How much charge puts NaH¹¹⁺'s 2pπ level at −19.53125?

An electron in ℝ³ has H = −½Δ − λ(11/r_A + 1/r_B) in atomic units, with A and B fixed 0.8 apart. 2pπ is the lowest level with axial angular momentum 1. We enclose the coupling λ at which its energy is −19.53125.

Bounds are rounded outwards (lower ones down, upper ones up), and the denominator ⟨P·WP⟩ is rounded down. Gaps come from the printed bounds.

Put ξ = (r_A+r_B)/0.8, η = (r_B−r_A)/0.8 and ψ = (x+iy)e^(−2.5ξ)P(ξ,η), with AB along z. Times 2r_Ar_B, the equation becomes LP = λWP, with W = 9.6ξ + 8η ≥ 1.6 and
LP = −(ξ²−1)(P_ξξ − 5P_ξ) − 4ξ(P_ξ − 2.5P) − (1−η²)(P_ηη − 6.25P) + 4ηP_η.
L is symmetric for the weight [(ξ²−1)(1−η²)]e^(−5ξ), under which ξ and η are independent, with ⟨ξ⟩ = 43/30, ⟨ξ²⟩ = 161/75, ⟨η²⟩ = 1/5, ⟨η⁴⟩ = 3/35, ⟨η⁶⟩ = 1/21, ⟨η⁸⟩ = 1/33, ⟨η¹⁰⟩ = 3/143 and ⟨η¹²⟩ = 1/65.

λ is the lowest eigenvalue of this problem, and Temple's bound needs a floor ρ under the second. The values of 1/λ are the eigenvalues of the attraction relative to −½Δ + 19.53125. For one charge Z they are (4/25)Z times 1/2 (once), 1/3, 1/4, …, from hydrogen's levels at m = 1. By Weyl's inequality, the sum's second is at most A's second plus B's first. So 1/λ₂ ≤ (44/25)(1/3) + (4/25)(1/2), and ρ = 3/2 will do. Adding the two top ones already gives λ ≥ 25/24.

L acts as
L(1) = 6.25 + 10ξ − 6.25η²,
L(η) = 10.25η + 10ξη − 6.25η³,
L(η²) = −2 + 16.25η² + 10ξη² − 6.25η⁴,
L(η³) = −6η + 24.25η³ + 10ξη³ − 6.25η⁵,
L(η⁴) = −12η² + 34.25η⁴ + 10ξη⁴ − 6.25η⁶,
so P = 2 + 5η + 6η² + 5η³ + 2η⁴ has LP = 0.5 + 20ξ + 21.25η + 50ξη + 61η² + 60ξη² + 90η³ + 50ξη³ + 31η⁴ + 20ξη⁴ − 31.25η⁵ − 12.5η⁶ and WP = 19.2ξ + 16η + 48ξη + 40η² + 57.6ξη² + 48η³ + 48ξη³ + 40η⁴ + 19.2ξη⁴ + 16η⁵.
Then ⟨P·LP⟩/⟨P·WP⟩ ≈ 501.979/456.710, the mean, is between 1.0991 and 1.0992, so λ ≤ 1.0992. The residual f = LP − 1.1WP is
0.5 − 1.12ξ + 3.65η − 2.8ξη + 17η² − 3.36ξη² + 37.2η³ − 2.8ξη³ − 13η⁴ − 1.12ξη⁴ − 48.85η⁵ − 12.5η⁶.
Averaged over η, f² is about 21.91 − 21.40ξ + 7.624ξ², and its exact coefficients give ⟨f²⟩ ≤ 7.61. The variance is at most ⟨f²/W⟩/⟨P·WP⟩, and W ≥ 1.6 puts that under 7.61/(1.6×456.710) ≤ 0.0105. Temple's bound, mean − variance/(ρ − mean), is λ ≥ 1.0991 − 0.0105/(3/2 − 1.0992) ≥ 1.072.

Goerisch's device recovers what W ≥ 1.6 wastes: for any polynomial w, ⟨f²/W⟩ ≤ 2⟨fw⟩ − ⟨Ww²⟩ + ⟨(f−Ww)²⟩/1.6. From 4.76 at w = 0, the best w of degrees (0,1) in ξ and η gives 4.43 (λ ≥ 1.0748), (1,2) gives 3.06 (λ ≥ 1.0823), (1,4) gives 0.881 (λ ≥ 1.0942), (2,6) gives 0.501 (λ ≥ 1.0963) and (4,8) gives 0.496 (λ ≥ 1.0963).

At w = 0, dropping any term but the 2 from 2 + 5η + 6η² + 5η³ + 2η⁴ leaves only λ ≤ 1.22 without 5η, only λ ≤ 1.20 without 6η², [0.24, 1.13] without 5η³ and [0.94, 1.11] without 2η⁴.

Lehmann's method maximizes Temple's bound over all P of given degrees in ξ and η, still with ρ = 3/2. The small w has the same degrees as P, and the large w, which the gap refers to, one more in ξ and two more in η. Each row raises whichever degree turns out to help more.
degrees | λ ≥ (small w) | λ ≥ (large w) | λ ≤ | gap/λ | time
(0,0) | none | none | 1.406 | – | 1 ms
(0,1) | 0.404 | 1.011 | 1.179 | 15% | 2 ms
(0,2) | 1.006 | 1.080 | 1.114 | 3.1% | 3 ms
(0,3) | 1.0781 | 1.0935 | 1.1002 | 0.61% | 4 ms
(0,4) | 1.0930 | 1.0972 | 1.0984 | 0.11% | 6 ms
(0,5) | 1.09578 | 1.09791 | 1.09826 | 0.032% | 8 ms
(1,5) | 1.097863 | 1.098060 | 1.098142 | 0.0075% | 30 ms
(1,6) | 1.098050 | 1.098120 | 1.098135 | 0.0014% | 30 ms
(2,6) | 1.0981163 | 1.0981281 | 1.0981326 | 0.00041% | 70 ms

By scaling, charges 11 and 1 at the distance 0.8λ have the energy (−19.53125)/λ². By the virial theorem, distance times energy falls as they part, so NaH¹¹⁺ at 0.8 has 2pπ above (−19.53125)/1.098128 ≥ −17.79.